Certifying the spin gap of an icosahedron in the Hubbard model

The 12 sites have one orbital each, and the 30 bonds are 1–2–…–7, 8–9–10–11–12, 1–6, 1–8, 1–9, 1–12, 2–6, 2–7, 2–9, 3–7, 3–9, 3–10, 4–7, 4–10, 4–11, 5–7, 5–11, 5–12, 6–12, 8–10, 8–11 and 8–12. The Hamiltonian is H = −t Σ hᵢⱼ + U Σ nᵢ↑nᵢ↓, where hᵢⱼ = Σσ (c†ᵢσ cⱼσ + h.c.) hops along a bond. Here t = −1 and U = 1, so energies are in units of |t|.

For 13 electrons in this finite lattice model, E(S) is the lowest energy with total spin S. Which spin lies lowest, and by how much?

Bounds are rounded outwards (lower ones down, upper ones up). Gaps and ratios come from the rounded numbers.

The one-electron levels are −2.236 (three times), −1 (five times), 2.236 (three times) and 5, so 13 free electrons leave an open shell, with seven in the five orbitals at −1. The table has the first four of the six possible spins.

S | multiplets | free electrons | E(S) ≤ (Lanczos vector)
1/2 | 339,768 | −20.42 | −17.2135
3/2 | 283,140 | −20.42 | −17.1929
5/2 | 94,380 | −17.18 | −14.3558
7/2 | 13,728 | −13.94 | −11.5006

The trial states suggest Δ = E(3/2) − E(1/2) ≈ 0.0206, but a positive lower bound on Δ needs a lower bound on E(3/2) above −17.2135. We minimize ⟨H⟩ over moments for which ⟨A†B⟩ is a positive semidefinite matrix, and verify the dual solution in interval arithmetic. The sector enters as ⟨A†Z⟩ = 0 for Z = Σnᵢ − 13 and the total Sᶻ − S and S⁺, which annihilate a multiplet's top state. Moments are averaged over the 120 permutations of the sites that preserve H. Rung 0 draws A and B from 1, cᵢσ, nᵢ, nᵢ↑nᵢ↓, cᵢ↑cᵢ↓ and the spins Sᵢ, and each later rung adds a family, all together with adjoints, spin-rotated images and i ↔ j.

rung | added | moments | seconds | E(1/2) ≥ | E(3/2) ≥ | Δ ≥ | Δ ≤
0 | – | 33 and 33 | 0.2 | −19.4165 | −19.4165 | −2.2030 | 2.2236
1 | nᵢ↓cᵢ↑ on the 12 sites | 45 and 45 | 0.2 | −18.0302 | −17.3662 | −0.1527 | 0.8373
2 | Sᶻᵢcⱼ↑ + S⁻ᵢcⱼ↓ on the 30 bonds | 113 and 113 | 0.8 | −17.4619 | −17.3058 | −0.0923 | 0.2690
3 | Sᶻᵢcₖ↑ + S⁻ᵢcₖ↓ on the 30 pairs i, k two bonds apart | 236 and 236 | 3.1 | −17.4295 | −17.2735 | −0.0600 | 0.2366
4 | c†ᵢσ cⱼσ′ and cᵢσ cⱼσ′ on the 30 bonds | 328 and 328 | 5.8 | −17.4295 | −17.2722 | −0.0587 | 0.2366
5 | nᵢcⱼ↑ on the 30 bonds | 473 and 473 | 20 | −17.4195 | −17.2669 | −0.0534 | 0.2266
6 | c†ⱼ↓cᵢ↑cᵢ↓ on the 30 bonds | 653 and 653 | 27 | −17.4141 | −17.2504 | −0.0369 | 0.2212

No rung proves Δ > 0: the last leaves 0.0575 between the bounds on E(3/2), which is 2.8 times the expected gap. The differences of each rung's two lower bounds, 0.6640, 0.1561, 0.1560, 0.1573, 0.1526 and 0.1637 from rung 1 on, are only estimates. At rung 6, a rotation-invariant mixture with only ⟨S²⟩ ≥ 15/4 has 310 moments and gives E(3/2) ≥ −17.4167, a loss of 0.1663. Keeping Sᶻ = 3/2 but dropping the condition on S⁺ gives −17.2505, a loss of 0.0001.

Some uncertified moments at rung 6, beside the symmetry-averaged trial states', are:

moment | S = 1/2, optimum | S = 1/2, trial | S = 3/2, optimum | S = 3/2, trial
⟨Sᶻ₁⟩ | 0.042 | 0.042 | 0.125 | 0.125
⟨h₁₂⟩ | −0.677 | −0.676 | −0.675 | −0.677
electrons per orbital at −2.236 | 1.997 | 1.994 | 1.997 | 1.994
electrons per orbital at −1.000 | 1.396 | 1.398 | 1.393 | 1.398
electrons per orbital at 2.236 | 0.008 | 0.008 | 0.012 | 0.007
electrons per orbital at 5.000 | 0.004 | 0.005 | 0.005 | 0.004

For other values of U the first rungs give these lower bounds on Δ.

U | E(1/2) ≤ | E(3/2) ≤ | difference | rung 1 | rung 2 | rung 3 | rung 4 | rung 5 | rung 6
−8 | −57.733 | −52.969 | 4.764 | 2.232 | 2.406 | 2.546 | 2.624 | 2.857 | 3.555
−2 | −28.460 | −27.510 | 0.950 | 0.435 | 0.480 | 0.572 | 0.578 | 0.611 | 0.745
2 | −14.264 | −14.193 | 0.071 | −0.598 | −0.295 | −0.192 | −0.186 | −0.177 | −0.138
4 | −9.087 | −8.893 | 0.194 | −1.709 | −0.735 | −0.497 | −0.482 | −0.470 | −0.417
8 | −1.257 | −0.974 | 0.283 | −2.901 | −1.263 | −0.913 | −0.889 | −0.831 | −0.782
16 | 9.471 | 9.685 | 0.214 | −2.939 | −1.355 | −1.024 | −0.903 | −0.808 | −0.794